Casimir bounds for Fe₈ as a sulfide-bridged singly bridged double cubane

All 8 sites are Fe³⁺ (s = 5/2). H = Σ J Sᵢ·Sⱼ over 13 bonds (model values, cm⁻¹):
J = 400 on 1–2, 2–3
J = 250 on 4–5
J = 200 on 1–3, 1–4, 2–4, 3–4, 5–6, 5–7, 5–8, 6–7, 6–8, 7–8
Bound E₀, the lowest of its 1,679,616 energies, by splitting H into solvable pieces.

Bounds are rounded outwards (lower ones down, upper ones up). Gaps, the slack and its shares come from the printed numbers.

If H is a sum of pieces, E₀ is at least the sum of their lowest eigenvalues. S(A) sums the spins on the sites A, so S(A)² = Σ s(s+1) + 2Σ Sᵢ·Sⱼ. Two such spins of sizes a and b, coupled to c (written a ⊗ b → c), have S(A)·S(B) = [c(c+1) − a(a+1) − b(b+1)]/2. Images are under the 12 symmetries generated by (1 3), (7 8) and (6 7).

Minimizing each bond, E₀ ≥ −2×400×(5/2)×(5/2 + 1) − 10×200×(5/2)×(5/2 + 1) − 250×(5/2)×(5/2 + 1) = −26687.5. That would need S₄·S(1,2,3,5) = −4×8.75 = −35, below its minimum −27.5.

A star is a site with some of its neighbours. A linear program shares the couplings among stars:
  100 S₄·S(1,2,3,5) ≥ −100×(5/2)×(10 + 1) = −2750
  100 S₁·S(2,3,4) ≥ −100×(5/2)×(15/2 + 1) = −2125; likewise S₃·S(1,2,4)
  100 S₂·S(1,3,4) ≥ −100×(5/2)×(15/2 + 1) = −2125
  50 S₅·S(4,6,7) ≥ −50×(5/2)×(15/2 + 1) = −1062.5; likewise S₅·S(4,6,8) and S₅·S(4,7,8)
  100 S₆·S(5,7,8) ≥ −100×(5/2)×(15/2 + 1) = −2125; likewise S₇·S(5,6,8) and S₈·S(5,6,7)
  200 S₂·S(1,3) ≥ −200×(5/2)×(5 + 1) = −3000
Pairs in several pieces get their full J: 200 + 2×100 = 400 on 1–2; 2×100 = 200 on 1–3, 1–4, 2–4, 6–7; 100 + 3×50 = 250 on 4–5; 100 + 2×50 = 200 on 5–6 (and pairs equivalent by symmetry). So E₀ ≥ −2750 − 2×2125 − 2125 − 3×1062.5 − 3×2125 − 3000 = −21687.5. No weights do better: ⟨Sᵢ·Sⱼ⟩ = −7.5 on 1–2, 1–3, 2–3, 6–7, 6–8, 7–8; −6.25 on 1–4, 2–4, 3–4, 5–6, 5–7, 5–8; −8.75 on 4–5 obeys all such inequalities at this energy. But it makes S(1,2,3,4)² = 35 + 2×(−3×7.5 − 3×6.25) = −47.5, below its minimum 0.

Adding triangles and tetrahedra:
  100 S(1,2,3,4)² ≥ 0
  100 S(5,6,7,8)² ≥ 0
  200 S₂·S(1,3) ≥ −200×(5/2)×(5 + 1) = −3000
  250 S₄·S₅ ≥ −250×(5/2)×(5/2 + 1) = −2187.5
Pairs in several pieces get their full J: 2×200 = 400 on 1–2. Subtract the squares' s(s+1) terms, 800×8.75 = 7000. So E₀ ≥ −3000 − 2187.5 − 7000 = −12187.5. Bicliques such as S(1,2)·S(3,4) gain nothing.

S(A)², S(B)² and S(A)·S(B) commute, so mixed pieces are solvable too, bonded or not:
  200 S₅·S(4,6,7,8) + 50 S(4,6,7,8)² is least at 5/2 ⊗ 5 → 5/2: 200×(−15) + 50×30 = −1500
  200 S₂·S(1,3,4) + 75 S(1,3,4)² is least at 5/2 ⊗ 5/2 → 0: 200×(−8.75) + 75×8.75 = −1093.75
  50 S₄·S(1,3,5) ≥ −50×(5/2)×(15/2 + 1) = −1062.5
  −100 S₄·S(6,7,8) + 50 S(6,7,8)² is least at 5/2 ⊗ 5/2 → 5: −100×6.25 + 50×8.75 = −187.5
  200 S₂·S(1,3) + 25 S(1,3)² is least at 5/2 ⊗ 5 → 5/2: 200×(−15) + 25×30 = −2250
Pairs in several pieces get their full J: 2×200 = 400 on 1–2; 150 + 50 = 200 on 1–3, 1–4; 200 + 50 = 250 on 4–5; 100 − 100 = 0 on 4–6; 2×100 = 200 on 6–7. Subtract the squares' s(s+1) terms, 625×8.75 = 5468.75. So E₀ ≥ −1500 − 1093.75 − 1062.5 − 187.5 − 2250 − 5468.75 = −11562.5.

Any state's mean energy bounds E₀ from above. A collinear state with 2, 4, 6, 7 down frustrates 1–3, 2–4, 5–8, 6–7 and gives −2×2500 − 1562.5 − 6×1250 + 4×1250 = −9062.5. In a coupled state Sᵢ acts as gᵢS(A) (projection theorem), with g = 1 at first. Joining A to B adds the energy K times the product S(A)·S(B), where K = Σ J gᵢgⱼ over the bonds between them:
  Align S(1,3) to 5: g = 1/2, inner bonds 200×6.25 = 1250.
  Align S(4,8) to 5: g = 1/2.
  S₆ with S₇, 5/2 ⊗ 5/2 → 0: product (0 − 8.75 − 8.75)/2 = −8.75, K = 200, energy −1750.
  S(1,3) with S₂, 5 ⊗ 5/2 → 5/2: product (8.75 − 30 − 8.75)/2 = −15, K = 2×400×(1/2) = 400, energy −6000; g scales by (30 − 15)/8.75 = 12/7 and −5/7.
  S(1,2,3) with S(4,8), 5/2 ⊗ 5 → 5/2: product (8.75 − 8.75 − 30)/2 = −15, K = 2×200×(1/2)×(6/7) + 200×(−5/7)×(1/2) = 100, energy −1500; g scales by (8.75 − 15)/8.75 = −5/7 and 12/7.
  S(1,2,3,4,8) with S₅, 5/2 ⊗ 5/2 → 0: product (0 − 8.75 − 8.75)/2 = −8.75, K = 250×(6/7) + 200×(6/7) = 2700/7, energy −3375.
So E₀ ≤ 1250 − 1750 − 6000 − 1500 − 3375 = −11375, with S = 0.

method | certified E₀ | relative gap to −11401.8
13 bonds | ≥ −26688 | 134%
+ 46 stars | ≥ −21688 | 90%
+ 10 triangles and tetrahedra | ≥ −12188 | 6.9%
+ 6 bicliques | ≥ −12188 | 6.9%
5 pieces as above | ≥ −11563 | 1.4%
SDP, ⟨O†O⟩ ≥ 0 for O linear in the spins (12 moments, <0.1 s) | ≥ −12688 | 11%
SDP, O quadratic (116 moments, 0.1 s) | ≥ −11407.2 | 0.047%
collinear | ≤ −9062 | 21%
coupled | ≤ −11375 | 0.24%
matrix-product state (6 multiplets kept, S = 0, 1 s) | ≤ −11401.8 | 0

Uncertified ⟨Sᵢ·Sⱼ⟩, averaged over images, in the matrix-product state (coupled state in brackets): −7.50 (−7.50) on 1–2, 6.25 (6.25) on 1–3, −6.70 (−6.43) on 1–4, 5.59 (5.36) on 2–4, −7.09 (−7.50) on 4–5, −2.61 (−2.50) on 5–6, −2.92 (−2.92) on 6–7. The last split's slack, −11401.8 + 11562.5 = 160.7, divides among its pieces by how far their means in that state (from unrounded correlations) exceed their minima:
piece | mean | minimum | share with images
200 S₂·S(1,3,4) + 75 S(1,3,4)² | −987.5 | −1093.75 | 66%
50 S₄·S(1,3,5) | −1025 | −1062.5 | 23%
200 S₅·S(4,6,7,8) + 50 S(4,6,7,8)² | −1491.5 | −1500 | 5%
−100 S₄·S(6,7,8) + 50 S(6,7,8)² | −179.0 | −187.5 | 5%
200 S₂·S(1,3) + 25 S(1,3)² | −2250 | −2250 | 0%
Rounding makes the shares total 99%.